Bose–Bose mixture on the anisotropic triangular lattice at filling 3/4 + 1/4

Each site of the infinite anisotropic triangular lattice (parallel chains, joined by zigzag bonds) holds any number of bosons a and b, with n = n_a + n_b. A site has 2 chain bonds and 4 zigzag bonds.
H = −Σ_chain K_ij − ½ Σ_zigzag K_ij + Σ u_i, with K_ij = a_i†a_j + b_i†b_j + h.c. and u = 2n_a(n_a − 1) + 2n_b(n_b − 1) + n_a n_b.
Bound e, the lowest energy per site at mean density ⟨n_a⟩ = 3/4 and ⟨n_b⟩ = 1/4.

Bounds and percentage ranges are rounded outwards (lower ends down, upper ends up). Gaps and other percentages come from the printed numbers.

Anderson's bound writes H as a sum of overlapping cluster Hamiltonians h, each at least its lowest level. A chemical potential handles the density: replacing u by v = u + 1.75n_a + 3.02n_b shifts e by 2.0675. Each h conserves N = Σ n, so small N can be diagonalized (levels at or near the minimum are rounded down, to certified floors). For the tail of large N, h is bounded by a sum of one-site floors, since ±K_ij ≤ n_i + n_j, and minimizing over the composition gives u ≥ (5/4)n² − 2n. Of the coefficients of n_a and n_b, the lower is used for n.
A chain bond has h = −K₁₂ + ¼(v₁ + v₂). On |ab, a⟩, |a², b⟩, |a²b, 0⟩ (symmetrized) it is [0.88, −√2, −√2; −√2, 2.63, −1; −√2, −1, 3.13]. For N = 0…6 the lowest levels, with their (N_a, N_b), are 0, −0.563 (1, 0), −0.6866 (2, 0), −0.6868 (2, 1), −0.245 (2, 2), 0.357 (3, 2), 1.4 (3, 3). For whole n the floor is 0.3125n² − 1.0625n ≥ n − 3.375 on each end, so h ≥ N − 6.75, which is at least 0.25 from N = 7 on.
A zigzag bond has 1/2 times the h of a chain bond.
So e ≥ −2.0675 − 0.6868 + 2 × (−0.3434) ≥ −3.442.

Trial states bound e from above. The best Gutzwiller product of one-site states that was found has probabilities P(0), P(1), … ≈ 0.289, 0.467, 0.204, 0.037, 0.003, <0.001, … with |⟨a⟩| = 0.84 and |⟨b⟩| = 0.49. From its unrounded amplitudes, on-site energy 0.849 and hopping −3.769 give e ≤ −2.920. Products of clusters of 2 sites, holding 1/2 of the chain bonds, give −2.930.

In the table, a cluster's bonds first have equal weights within a class, each with its share of its ends. Then each u, n_a, n_b and bond gets its own weight. The chemical potential is optimized for every entry. Sectors up to the listed N are certified one by one, on symmetric states, which hold the lowest level by Perron–Frobenius. Gaps from the reweighted bounds to −2.930 are relative to T = 3.77, the size of the hopping energy in the cluster product.
clusters | sites | N ≤ | states in the largest sector | e ≥ (equal) | e ≥ (reweighted) | gap | seconds
bonds | 2, 2 | 18 | 50 | −3.441 | −3.441 | 14% | 1
pairs of adjacent bonds of one class | 3, 3 | 11 | 300 | −3.304 | −3.300 | 9.8% | 2
triangles | 3 | 11 | 300 | −3.299 | −3.298 | 9.8% | 0.8
two triangles on one bond | 4, 4 | 14 | 7200 | −3.239 | −3.235 | 8.1% | 13

Once averaged over the lattice's symmetries, a state has the same ⟨n⟩, ⟨u⟩ and ⟨K⟩ throughout each class, and reweighting exploits that. The optimum of the equally weighted two triangles on one bond has these uncertified averages:
part | averages | its best share of the class's u or K
α: 2 sites of degree 2 | ⟨n⟩ = 1.00, ⟨u⟩ = 0.607 | 0.15
β: 2 sites of degree 3 | ⟨n⟩ = 1.00, ⟨u⟩ = 0.632 | 0.35
2 chain bonds α–β | ⟨K⟩ = 1.95 | 0.50
2 zigzag bonds α–β | ⟨K⟩ = 1.90 | 0.25
1 zigzag bond β–β | ⟨K⟩ = 1.91 | 0.25
γ: 2 sites of degree 3 | ⟨n⟩ = 1.00, ⟨u⟩ = 0.654 | 0.41
δ: 2 sites of degree 2 | ⟨n⟩ = 1.00, ⟨u⟩ = 0.594 | 0.09
1 chain bond γ–γ | ⟨K⟩ = 1.95 | 0.50
4 zigzag bonds γ–δ | ⟨K⟩ = 1.93 | 0.50
After reweighting, ⟨u⟩ = 0.632 on sites, ⟨K⟩ = 1.95 on chain bonds and ⟨K⟩ = 1.92 on zigzag bonds. Leaving the weights of n, of u or of the bonds unoptimized gives −3.236, −3.239 or −3.238. With all weights free, also making equivalent sites agree on every P(n) up to n = 4 adds nothing visible. Thus −3.235 ≤ e ≤ −2.930, and the Gutzwiller bound is too high by 0.26% to 8.4% of T.

With the hopping scaled by s, using reweighted triangles:
s | e ≥ | Gutzwiller e ≤
1/4 | −0.525 | −0.336
1/2 | −1.393 | −1.105
3/4 | −2.332 | −1.991
5/4 | −4.276 | −3.871
3/2 | −5.260 | −4.834
2 | −7.239 | −6.783
As e is concave in s, the true hopping energy at s = 1 is at least (−7.239 + 2.93)/1 = −4.309 and at most (−2.93 + 0.525)/0.75 < −3.206.